A Delsarte–Yudin test of the harmonic frame {0, 1, 3} modulo 7 as a ground state of 1/r⁴ on ℂP²

N = 7 pure states of a system with 3 levels act as classical particles. Unit vectors x and y have the distance r = √(1 − |⟨x,y⟩|²). The energy E sums 1/r⁴ over all 21 pairs, and E₀ is its minimum. The candidate is the states with amplitudes ω^(ja)/√3, where ω = exp(2πi/7), a runs over 0, 1, 3, and j = 0, …, 6.

Bounds are rounded outwards (lower ones down, upper ones up).

Among the a, the differences 1, 2, …, 3 modulo 7 occur 1, 1, 1 times. So |Σ ω^(ja)|² = 2, 2, 2 for j = 1, …, 3, and dividing by 9 gives the squared overlaps.

With t = |⟨x,y⟩|², a pair has f(t) = 1/(1 − t)². The zonal polynomials of ℂP² are P₁ = (3t − 1)/2, P₂ = (10t² − 8t + 1)/3, P₃ = (35t³ − 45t² + 15t − 1)/4, … Decimals are calculated from unrounded values, and then rounded.
t | partners n | f | P₁ | P₂ | P₃
2/9 | 6 | 81/49 | −1/6 | −23/243 | 361/2916
So E/N = ½ Σ n f = 243/49. The candidate's structure factors S_k = 1 + Σ n P_k are S₁ = 0, S₂ = 35/81, S₃ = 847/486, so it's a 1-design. Any configuration's S_k are sums of squares, and for h = Σ c_k P_k,
2E/N = 7c₀ − h(1) + Σ n (f − h) + Σ_(k≥1) c_k S_k.
A bound needs h ≤ f and c₁, c₂, … ≥ 0.

Equality needs h to touch f at the candidate's value of t, tangentially. That takes degree 1, which the design's strength covers. At t = 2/9, f = 81/49 and f′ = 1458/343, so the tangent is h = 729/343 + (972/343) P₁. The slack f − h = (81/343)(t − 2/9)²(25 − 18t)/(1 − t)² is nonnegative on [0, 1).

Hence E₀/N ≥ (7c₀ − h(1))/2 = (7 × 729/343 − 243/49)/2. Both slack sums vanish exactly on the candidate, so it is a ground state, and 4.95918 ≤ E₀/N ≤ 4.95919. Newton's products have no negative coefficient on P₁, P₂, …, so the proof works for every f with nonnegative derivatives: the candidate is universally optimal in Cohn and Kumar's sense.